Quantum bond vibrations in a C₂₀H₁₂ skeleton with one four-membered ring, two five-membered rings and two six-membered rings

In a Su–Schrieffer–Heeger model without Coulomb terms, 20 π electrons in all, each of spin ½, move on 20 carbon atoms, bonded along 1–2–3–4–5–6–7–8–9–10–3, 4–20–19–6, 5–8, 7–17–18–19, 9–11–12–13–14–15–16–11. The one-electron matrix h has −t on each of the 24 bonds, and each t is the coordinate of its own untruncated oscillator, with the potential (t − 1)²/κ and the quantum ω. In units of an unstrained bond's hopping, κ = 0.5 and ω = 0.1. Enclose the ground energy E, counted from the free oscillators' zero-point energy.

Bounds are rounded outwards (lower ones down, upper ones up), and both terms of a bond's energy are rounded so as to lower it. The tables' gaps come from the printed numbers.

At t = 1, det(x + h) = x(x − 1)(x + 1)(x¹⁷ − 23x¹⁵ + 214x¹³ − 4x¹² − 1045x¹¹ + 54x¹⁰ + 2898x⁹ − 274x⁸ − 4600x⁷ + 654x⁶ + 3985x⁵ − 750x⁴ − 1662x³ + 376x² + 248x − 64). The occupied Hückel levels are −2.699, −2.173, −1.936, −1.670, −1.316, −1.218, −1.000, −0.814, −0.540, −0.277, which before rounding give −27.285. A Lewis structure that doubles 1–2, 3–10, 4–20, 5–6, 7–17, 8–9, 11–16, 12–13, 14–15, 18–19, at t = 1.5, gives E ≤ −10·2.5 = −25.

At any geometry the electrons' energy is at least −tr|X|, with X = h − μ, and tr|X| ≤ tr(A + XA⁻¹X)/2 for every matrix A > 0. That is quadratic in the t's, so H lies above a set of softened harmonic oscillators. For μ = 0 and a diagonal A, each atom adds −A/2. A bond gains −ct², with c the mean of 1/A on its two atoms, and its ground energy is −c/(1 − κc) + (ω/2)(√(1 − κc) − 1).
A = 2.1, as in McClelland's bound, gives E ≥ −20·1.05 − 24(0.625 + 0.0064) = −36.1536. Better, take A = 1.4 on the one atom with one bond, 1.9 on the ten atoms with two bonds and 2.3 on the nine atoms with three bonds:
one bond of type 1–2: c = 165/266, 1 − κc = 367/532, energy −0.8992 − 0.0085
five bonds of type 2–2: c = 10/19, 1 − κc = 14/19, energy −0.7143 − 0.0071
nine bonds of type 2–3: c = 210/437, 1 − κc = 332/437, energy −0.6326 − 0.0065
nine bonds of type 3–3: c = 10/23, 1 − κc = 18/23, energy −0.5556 − 0.0058
So E ≥ −(1·1.4 + 10·1.9 + 9·2.3)/2 − 1·0.9077 − 5·0.7214 − 9·0.6391 − 9·0.5614 = −35.8692.

From above, relaxing the bonds to t = 1 + κp, with p the bond order, moves the levels to −3.38, −2.81, −2.50, −2.13, −1.73, −1.56, −1.34, −1.14, −0.73, −0.43, at an elastic cost of 4.125. From the unrounded levels, that determinant gives E ≤ −31.360, and mixing in states with one phonon and one electron–hole pair gives E ≤ −31.433 (50 ms). The unrounded levels' HOMO–LUMO gap goes from 0.277 to 0.453. The tables give upper minus lower bound relative to the upper bound's gain over Hückel, here 4.148. The choice A = |X|, with μ at the Fermi level, makes the inequality exact at one geometry. At the relaxed one its diagonal is 1.34, 1.79, 1.98, 1.99, 1.80, 1.76, 1.78, 1.86, 1.98, 1.64, 2.04, 1.72, 1.78, 1.75, 1.78, 1.72, 1.70, 1.57, 2.00, 1.49. The first two rows are worked above, and the last bound is a separate certificate with a full matrix A.
A | E ≥ | gap
a number | −36.1536 | 114%
by number of bonds | −35.8692 | 107%
|X| with every t ≈ 1.28 | no bound: the oscillators are unstable | undefined
|X| at the relaxed geometry | no bound: the oscillators are unstable | undefined
optimized (60 ms) | −31.721 | 6.9%

The optimized A leaves frequencies of 0.29 to 0.89 times ω. Against the determinant it loses 0.361, 11% of that in the potential's minimum and 89% in zero-point energy, while the phonon admixture gains 0.073. Uncertified:
bonds | Hückel p | relaxed t | mean t in the lower bound
1–2 | 0.89 | 1.46 | 1.45
2–3 | 0.43 | 1.19 | 1.19
3–4 | 0.48 | 1.24 | 1.25
3–10 | 0.67 | 1.35 | 1.33
4–5 | 0.52 | 1.29 | 1.26
4–20 | 0.58 | 1.26 | 1.28
5–6 | 0.41 | 1.14 | 1.19
5–8 | 0.48 | 1.27 | 1.24
6–7 | 0.46 | 1.29 | 1.23
6–19 | 0.57 | 1.28 | 1.28
7–8 | 0.36 | 1.13 | 1.17
7–17 | 0.60 | 1.27 | 1.29
8–9 | 0.63 | 1.33 | 1.31
9–10 | 0.57 | 1.28 | 1.29
9–11 | 0.38 | 1.17 | 1.18
11–12, 11–16 | 0.61 | 1.31 | 1.31
12–13, 15–16 | 0.68 | 1.34 | 1.34
13–14, 14–15 | 0.66 | 1.33 | 1.33
17–18 | 0.68 | 1.38 | 1.35
18–19 | 0.49 | 1.21 | 1.23
19–20 | 0.54 | 1.30 | 1.28

one change | range of relaxed t | E ≥, relaxed A | E ≥, optimized A | E ≤ | gap
ω = 0.03 | as above | unstable | −31.486 | −31.383 | 2.5%
ω = 0.3 | as above | unstable | −32.305 | −31.548 | 18%
ω = 0.5 | as above | unstable | −32.822 | −31.642 | 27%
ω = 1 | as above | unstable | −33.978 | −31.821 | 48%
κ = 0.1 | 1.03 to 1.09 | −28.184 | −28.180 | −28.114 | 8.0%
κ = 0.2 | 1.07 to 1.18 | −29.082 | −29.069 | −28.942 | 7.7%
κ = 0.3 | 1.10 to 1.27 | −29.983 | −29.955 | −29.771 | 7.4%
κ = 1.2 | 1.11 to 2.14 | unstable | −37.964 | −37.423 | 5.3%
κ = 1.5 | 1.12 to 2.43 | unstable | −40.673 | −40.061 | 4.8%